A two-dimensional donor in a lens-shaped cavity and an electric field

Hard parabolas keep an electron to r + z < 2 and r − z < 12, with H = −½∇² − 1/r + 0.05z, in effective atomic units. Enclose E, the lowest level that is odd in y, in the continuum (y, z) plane.

Bounds are rounded outwards (lower ones down, upper ones up), as are the least and greatest ratios before they are added. Gaps come from the printed numbers.

The cavity runs from z = −6 to 1, so the free atom gives E ≥ −2/9 − 0.3.

With ξ = r + z, η = r − z and ψ = y f(ξ)g(η), r(H − ε)ψ/ψ = α(ξ) + β(η) − 1, where
  αf = −ξf″ − 1.5f′ + (0.0125ξ² − ½εξ)f,
  βg = −ηg″ − 1.5g′ + (−0.0125η² − ½εη)g.
For positive f and g that vanish at the wall, min α + min β ≥ 1 proves E ≥ ε, and max α + max β ≤ 1 proves E ≤ ε, since (H − ε)ψ/ψ then has one sign (Barta). Put ξ = 2t in f and η = 12t in g, with derivatives in t from now on. When a quotient's numerator and denominator are expanded in t^j(1 − t)^(n − j), it is a weighted mean of the ratios of their coefficients.

At ε = 0:
  αf = −½t f″ − 0.75f′ + 0.05t² f, and a finite α needs f″(1) = −(3/2)f′(1),
  f = (1 − t)(8 − 5t + t²) = 8 − 13t + 6t² − t³,
  α = (9.75 − 5.25t + 0.4t² − 0.25t³ + 0.05t⁴)/(8 − 5t + t²),
  with ratios 9.75/8 ≈ 1.219, 33.75/27 ≈ 1.250, 43.15/34 ≈ 1.269, 23.8/19 ≈ 1.253, 4.7/4 ≈ 1.175.
  βg = −(1/12)t g″ − 0.125g′ − 1.8t² g, and a finite β needs g″(1) = −(3/2)g′(1),
  g = (1 − t)(3 + 5t + 5t² + 2t³ − 3t⁴ − 9t⁵ + 5t⁶) = 3 + 2t − 3t³ − 5t⁴ − 6t⁵ + 14t⁶ − 5t⁷,
  β = (−0.25 − 0.25t − 3.025t² + 0.875t³ + 14.625t⁴ − 25.475t⁵ + 5.4t⁶ + 16.2t⁷ − 9t⁸)/(3 + 5t + 5t² + 2t³ − 3t⁴ − 9t⁵ + 5t⁶),
  with ratios −0.25/3 ≈ −0.083, −2.25/29 ≈ −0.078, −11.775/124 ≈ −0.095, −36.525/305 ≈ −0.120, −52.625/467 ≈ −0.113, −41.475/442 ≈ −0.094, −32.15/244 ≈ −0.132, −8.45/70 ≈ −0.121, −0.9/8 ≈ −0.113.
Since 1.17 − 0.14 > 1, E ≥ 0.

At ε = 0.06:
  αf = −½t f″ − 0.75f′ − (0.06t − 0.05t²)f,
  f = (1 − t)(8 − 5t + t²) = 8 − 13t + 6t² − t³,
  α = (9.75 − 5.73t + 0.7t² − 0.31t³ + 0.05t⁴)/(8 − 5t + t²),
  with ratios 9.75/8 ≈ 1.2188, 33.27/27 ≈ 1.2322, 42.01/34 ≈ 1.2356, 22.9/19 ≈ 1.2053, 4.46/4 ≈ 1.1150.
  12βg = −t g″ − 1.5g′ − (4.32t + 21.6t²)g,
  g = (1 − t)(5 + 17t + 19t² + 5t³ − 44t⁵ + 22t⁶) = 5 + 12t + 2t² − 14t³ − 5t⁴ − 44t⁵ + 66t⁶ − 22t⁷,
  β = (−18 − 49.6t − 62.44t² − 240.28t³ + 987t⁴ − 1263t⁵ + 190.08t⁶ + 855.36t⁷ − 475.2t⁸)/[12(5 + 17t + 19t² + 5t³ − 44t⁵ + 22t⁶)],
  with ratios −18/60 ≈ −0.3000, −193.6/684 ≈ −0.2830, −913.64/3336 ≈ −0.2739, −2664.52/9072 ≈ −0.2937, −4147/15060 ≈ −0.2754, −3710.6/15132 ≈ −0.2452, −2561.92/8664 ≈ −0.2957, −672.72/2520 ≈ −0.2670, −76.08/288 ≈ −0.2642.
Since 1.236 − 0.245 < 1, E ≤ 0.06.

Polynomials fitted to flatten α and β do better, and are checked exactly. Numerical solutions guide the fits and each ε. The ranges are taken at ε ≈ E, and gaps are relative to the rise 0.266 above the free level. Degree 2 gave no enclosure.
degree | range of α | range of β | lower | upper | relative gap | seconds
3 | 0.039 | 1.1 | −0.26 | 0.15 | 1.5 | 0.2
4 | 7.0e-4 | 0.13 | 0.021 | 0.063 | 0.16 | 0.1
6 | 6.5e-6 | 0.027 | 0.0385 | 0.0482 | 0.036 | 0.2
8 | 6.9e-9 | 0.0014 | 0.04309 | 0.04356 | 0.0018 | 0.2
11 | 1.3e-13 | 7.0e-6 | 0.0433281 | 0.0433304 | 8.6e-6 | 0.2
15 | 1.3e-15 | 1.2e-9 | 0.04332924288 | 0.04332924329 | 1.5e-9 | 0.3
α and β approach the separation constants 1.227 and −0.227 (uncertified).

Varying the limit on r + z:
limit on r + z | lower | upper
1.4 | 0.20370 | 0.20371
1.8 | 0.08629 | 0.08630
2 | 0.04332 | 0.04333
2.8 | −0.07320 | −0.07319